Onsager's bound with moving nuclei: two of charge 6 and mass 1/2, with seven of charge −1

In the 3D continuum and in atomic units, two particles of mass 1/2 and charge 6 and seven of mass 1 and charge −1 interact by Coulomb forces alone. No exchange symmetry is imposed. Bound E, the bottom of the spectrum at zero total momentum.

Final and intermediate bounds are rounded outwards (lower ones down, upper ones up), with their coefficients rounded in the safe direction. Gaps come from the printed bounds.

1. Equal shares. Drop the repulsions, and let each particle split its kinetic energy equally among its attractive pairs. Each of the 14 pairs is a hydrogen atom, ak² − 6/r ≥ −36/(4a), where k is conjugate to r and a = 1/7 + 1/4 = 11/28. So E ≥ −504/(4·(11/28)) = −3528/11 ≥ −320.8.

2. Tuned shares. Write the momenta as Q/2 + uᵢ for the positive particles and −Q/7 + vⱼ for the negative ones, where Σ uᵢ = Σ vⱼ = 0. Let S = Σ uᵢ² and S′ = Σ vⱼ². The commutators of rᵢⱼ with uᵢ, −vⱼ and Q are 1/2, 6/7 and 1 times the canonical one. The kinetic energy is S + S′/2 + 4Q²/7. Since (1/2)·0.461 + (6/7)·0.61 + 3453/14000 = 1, k = 0.461uᵢ − 0.61vⱼ + (3453/14000)Q is conjugate to rᵢⱼ, and Σ k² ≤ 1.4877S + 0.7442S′ + 0.85166Q². With a = 0.670, aΣ k² is at most the kinetic energy, term by term, so E ≥ −504/(4·0.670) = −12600/67 ≥ −188.1.

3. Onsager's argument. Split 1/r = w + s with s = δ/(e^(δr) − 1). At wavenumber cδ, w's Fourier transform is proportional to 1/c² − Σ 2n/(n² + c²)², which is positive (Mathieu). So Σ qᵢqⱼw ≥ 0 with i = j included, and w(0) = δ/2. The w terms of all pairs are at least −(2·36 + 7)δ/4. Of the s terms keep only the attractions, with the last step's a and Hulthén's ak² − 6s ≥ −(6 − aδ)²/(4a):
E ≥ −14(6 − 0.670δ)²/(4·0.670) − 79δ/4 ≥ −188.1 + 89δ/4 − 2.345δ². At δ = 4.7, E ≥ −135.4.

4. A trial state. Form two separate atoms. In a product of e^(−ζr) about a nucleus, the recoil's cross terms vanish, and the reduced mass is 1/3. Each pair repels by 5ζ/8.
With three particles attached, the energy 9ζ²/2 − 18ζ + 15ζ/8 is −1849/128 at ζ = 43/24.
With four particles attached, the energy 6ζ² − 24ζ + 15ζ/4 is −2187/128 at ζ = 27/16.
So E ≤ −1849/128 − 2187/128 = −1009/32 ≤ −31.5.

Result: −135.4 ≤ E ≤ −31.5. Relative to the trial state's total binding, 31.5, the gaps are 918% (equal shares), 497% (tuned shares) and 330% (Onsager).

Second case. Two particles of mass 1 and charge 6 and seven of mass 1 and charge −1 interact by Coulomb forces alone.

1. Equal shares. Each of the 14 pairs is a hydrogen atom, ak² − 6/r ≥ −36/(4a), where k is conjugate to r and a = 1/14 + 1/4 = 9/28. So E ≥ −504/(4·(9/28)) = −392.

2. Tuned shares. The kinetic energy is S/2 + S′/2 + 9Q²/28. Since (1/2)·0.374 + (6/7)·0.701 + 297/1400 = 1, k = 0.374uᵢ − 0.701vⱼ + (297/1400)Q is conjugate to rᵢⱼ, and Σ k² ≤ 0.97914S + 0.98281S′ + 0.63007Q². With a = 0.508, aΣ k² is at most the kinetic energy, term by term, so E ≥ −504/(4·0.508) = −31500/127 ≥ −248.1.

3. Onsager's argument. The w terms of all pairs are at least −(2·36 + 7)δ/4.
E ≥ −14(6 − 0.508δ)²/(4·0.508) − 79δ/4 ≥ −248.1 + 89δ/4 − 1.778δ². At δ = 6.3, E ≥ −178.5.

4. A trial state. Form two separate atoms. In a product of e^(−ζr) about a nucleus, the recoil's cross terms vanish, and the reduced mass is 1/2. Each pair repels by 5ζ/8.
With three particles attached, the energy 3ζ² − 18ζ + 15ζ/8 is −5547/256 at ζ = 43/16.
With four particles attached, the energy 4ζ² − 24ζ + 15ζ/4 is −6561/256 at ζ = 81/32.
So E ≤ −5547/256 − 6561/256 = −3027/64 ≤ −47.2.

Result: −178.5 ≤ E ≤ −47.2. Relative to the trial state's total binding, 47.2, the gaps are 731% (equal shares), 426% (tuned shares) and 278% (Onsager).